Casimir bounds for a Heisenberg magnet in a field on an infinite square tube

Site i has spin sᵢ and spin vector Sᵢ (ħ = 1). H is the sum of h over all shifts of the site numbers by multiples of 4. Enclose the ground-state energy per cell, e₀, for
  (a) h = 4S₁·S₂ + 4S₁·S₄ + S₁·S₅ + 4S₂·S₃ + S₂·S₆ + 4S₃·S₄ + S₃·S₇ + S₄·S₈ − 5(S₁ᶻ + S₂ᶻ + S₃ᶻ + S₄ᶻ), with all spins 1/2
  (b) h = 4S₁·S₂ + 4S₁·S₄ + S₁·S₅ + 4S₂·S₃ + S₂·S₆ + 4S₃·S₄ + S₃·S₇ + S₄·S₈ − 11(S₁ᶻ + S₂ᶻ + S₃ᶻ + S₄ᶻ), with all spins 1

(a) Giving each term its own lowest eigenvalue, e₀ ≥ −25. Larger blocks can do better, and the addition of angular momenta solves some of them. Translates of a term count as the same term.

If the spins of two groups of sites add up to p ≥ q, the scalar product of their spin vectors is at least −q(p + 1). Two groups of sites whose spins add up to p and q have, at total spin S, a scalar product of at least [S(S+1) − p(p+1) − q(q+1)]/2. When a block's field μ equals one of its allowed values of S, S(S+1)/2 − μS is least there. Allowing single bonds to take shares of the field, write h as the sum of the left sides in
  S₅·S₁ ≥ −(1/2)·(3/2) = −3/4
  3S₁·S₂ ≥ −3·(1/2)·(3/2) = −9/4
  S₁·S₂ − (S₁ + S₂)ᶻ ≥ (2 − 2·(3/4))/2 − 1 = −3/4
  4[S₁·S₄ − (S₁ + S₄)ᶻ] ≥ 4[(2 − 2·(3/4))/2 − 1] = −3
  S₆·S₂ ≥ −3/4
  4[S₂·S₃ − (S₂ + S₃)ᶻ] ≥ −3
  (1/2)S₇·S₃ ≥ −(1/2)·(1/2)·(3/2) = −3/8
  (1/2)[S₇·S₃ − (S₃ + S₇)ᶻ] ≥ (1/2)[(2 − 2·(3/4))/2 − 1] = −3/8
  4S₃·S₄ ≥ −4·(1/2)·(3/2) = −3
  (1/2)S₈·S₄ ≥ −3/8
  (1/2)[S₈·S₄ − (S₄ + S₈)ᶻ] ≥ −3/8
The shared terms add up: 3 + 1 = 4 for S₁·S₂; −1 − 4 = −5 for S₁ᶻ, S₂ᶻ; −4 − (1/2)·2 = −5 for S₄ᶻ, S₃ᶻ; 1/2 + 1/2 = 1 for S₃·S₇, S₄·S₈. So e₀ ≥ −15.

Allowing stars (a site with some of its neighbours), write h as the sum of the left sides in
  (5/2)[S₁·S₂ − (S₁ + S₂)ᶻ] ≥ (5/2)[(2 − 2·(3/4))/2 − 1] = −15/8
  (5/2)[S₁·S₄ − (S₁ + S₄)ᶻ] ≥ −15/8
  (5/2)[S₂·S₃ − (S₂ + S₃)ᶻ] ≥ −15/8
  (5/2)[S₃·S₄ − (S₃ + S₄)ᶻ] ≥ −15/8
  (1/2)S₁·(S₂ + S₄) ≥ −(1/2)·(1/2)·2 = −1/2
  (1/2)S₅·(S₁ + S₆ + S₈ + S₉) ≥ −(1/2)·(1/2)·3 = −3/4
  (1/2)S₆·(S₂ + S₅ + S₇ + S₁₀) ≥ −3/4
  (1/2)S₃·(S₂ + S₄) ≥ −1/2
  (1/2)S₇·(S₃ + S₆ + S₈ + S₁₁) ≥ −3/4
  (1/2)S₈·(S₄ + S₅ + S₇ + S₁₂) ≥ −3/4
Here 5/2 + 1/2 + 1/2 + 1/2 = 4 for S₁·S₂, S₁·S₄, S₂·S₃, S₃·S₄; −5/2 − 5/2 = −5 for S₁ᶻ, S₂ᶻ, S₄ᶻ, S₃ᶻ; (1/2)·2 = 1 for S₁·S₅, S₂·S₆, S₃·S₇, S₄·S₈. So e₀ ≥ −23/2 = −11.5.

Allowing bipartite blocks (two groups with every bond between them), write h as the sum of the left sides in
  3[(S₁ + S₃)·(S₂ + S₄) − (S₁ + S₂ + S₃ + S₄)ᶻ] ≥ 3[(2 − 2·2)/2 − 1] = −6
  (1/2)[(S₁ + S₆)·(S₂ + S₅) − (S₁ + S₂ + S₅ + S₆)ᶻ] ≥ (1/2)[(2 − 2·2)/2 − 1] = −1
  (1/2)[(S₁ + S₈)·(S₄ + S₅) − (S₁ + S₄ + S₅ + S₈)ᶻ] ≥ −1
  (1/2)[(S₂ + S₇)·(S₃ + S₆) − (S₂ + S₃ + S₆ + S₇)ᶻ] ≥ −1
  (1/2)[(S₃ + S₈)·(S₄ + S₇) − (S₃ + S₄ + S₇ + S₈)ᶻ] ≥ −1
Here 3 + (1/2)·2 = 4 for S₁·S₂, S₁·S₄, S₂·S₃, S₃·S₄; −3 − (1/2)·2 − (1/2)·2 = −5 for S₁ᶻ, S₃ᶻ, S₂ᶻ, S₄ᶻ; 1/2 + 1/2 = 1 for S₁·S₅, S₂·S₆, S₄·S₈, S₃·S₇. So e₀ ≥ −10.

For an upper bound, take the state, repeated every four sites, with
  S₁ + S₃ (spin 1) and S₂ + S₄ (spin 1) coupled to spin 1 up, with scalar product −1 and ⟨S₁ᶻ⟩ = ⟨S₂ᶻ⟩ = ⟨S₃ᶻ⟩ = ⟨S₄ᶻ⟩ = 1/4
In a group of sites at its largest spin p, Sᵢ acts as sᵢ/p times the group's spin, and an inner bond gives sᵢsⱼ. The moments follow from a rule: if spins p and q are coupled to total spin S with Sᶻ = S, the first has the mean z component [S(S+1) + p(p+1) − q(q+1)]/(2S + 2). A bond between separate factors of the state gives ⟨Sᵢᶻ⟩⟨Sⱼᶻ⟩. This gives ⟨h⟩ = 4·(−1/4) + 4·(−1/4) + (1/4)·(1/4) + 4·(−1/4) + (1/4)·(1/4) + 4·(−1/4) + (1/4)·(1/4) + (1/4)·(1/4) − 5 = −35/4 = −8.75.

Hence −10 ≤ e₀ ≤ −8.75, a gap of 14% of the trial energy's depth below the spectrum's mean (at 0). A ring of 12 sites gives −8.904 (uncertified).

(b) Term by term, e₀ ≥ −84.

Allowing single bonds to take shares of the field, write h as the sum of the left sides in
  S₅·S₁ − (S₁ + S₅)ᶻ ≥ (2 − 2·2)/2 − 1 = −2
  4[S₁·S₂ − (S₁ + S₂)ᶻ] ≥ 4[(2 − 2·2)/2 − 1] = −8
  3[S₁·S₄ − (S₁ + S₄)ᶻ] ≥ −6
  S₁·S₄ − 2(S₁ + S₄)ᶻ ≥ (6 − 2·2)/2 − 4 = −3
  (1/2)[S₆·S₂ − (S₂ + S₆)ᶻ] ≥ −1
  (1/2)[S₆·S₂ − 2(S₂ + S₆)ᶻ] ≥ (1/2)[(6 − 2·2)/2 − 4] = −3/2
  4[S₂·S₃ − (S₂ + S₃)ᶻ] ≥ −8
  (1/2)[S₇·S₃ − (S₃ + S₇)ᶻ] ≥ −1
  (1/2)[S₇·S₃ − 2(S₃ + S₇)ᶻ] ≥ −3/2
  4[S₃·S₄ − (S₃ + S₄)ᶻ] ≥ −8
  S₈·S₄ − (S₄ + S₈)ᶻ ≥ −2
Here −1·2 − 4 − 3 − 1·2 = −11 for S₁ᶻ; −4 − (1/2)·2 − (1/2)·4 − 4 = −11 for S₂ᶻ, S₃ᶻ; 3 + 1 = 4 for S₁·S₄; −3 − 1·2 − 4 − 1·2 = −11 for S₄ᶻ; 1/2 + 1/2 = 1 for S₂·S₆, S₃·S₇. So e₀ ≥ −42. Allowing stars gains nothing.

Allowing bipartite blocks, write h as the sum of the left sides in
  3[(S₁ + S₃)·(S₂ + S₄) − 2(S₁ + S₂ + S₃ + S₄)ᶻ] ≥ 3[(6 − 2·6)/2 − 4] = −21
  (1/2)[(S₁ + S₆)·(S₂ + S₅) − 3(S₁ + S₂ + S₅ + S₆)ᶻ] ≥ (1/2)[(12 − 2·6)/2 − 9] = −9/2
  (1/2)[(S₁ + S₈)·(S₄ + S₅) − 2(S₁ + S₄ + S₅ + S₈)ᶻ] ≥ (1/2)[(6 − 2·6)/2 − 4] = −7/2
  (1/2)[(S₂ + S₇)·(S₃ + S₆) − 2(S₂ + S₃ + S₆ + S₇)ᶻ] ≥ −7/2
  (1/2)[(S₃ + S₈)·(S₄ + S₇) − 3(S₃ + S₄ + S₇ + S₈)ᶻ] ≥ −9/2
Here 3 + (1/2)·2 = 4 for S₁·S₂, S₁·S₄, S₂·S₃, S₃·S₄; −3·2 − (1/2)·6 − (1/2)·4 = −11 for S₁ᶻ, S₂ᶻ; −3·2 − (1/2)·4 − (1/2)·6 = −11 for S₃ᶻ, S₄ᶻ; 1/2 + 1/2 = 1 for S₁·S₅, S₂·S₆, S₄·S₈, S₃·S₇. So e₀ ≥ −37.

For an upper bound, take the state, repeated every four sites, with
  S₂ + S₄ (spin 2) and S₁ + S₃ (spin 2) coupled to spin 2 up, with scalar product −3 and ⟨S₁ᶻ⟩ = ⟨S₂ᶻ⟩ = ⟨S₃ᶻ⟩ = ⟨S₄ᶻ⟩ = 1/2
This gives ⟨h⟩ = 4·(−3/4) + 4·(−3/4) + (1/2)·(1/2) + 4·(−3/4) + (1/2)·(1/2) + 4·(−3/4) + (1/2)·(1/2) + (1/2)·(1/2) − 11·2 = −33.

Hence −37 ≤ e₀ ≤ −33, a gap of 12% of the trial energy's depth below the spectrum's mean (at 0).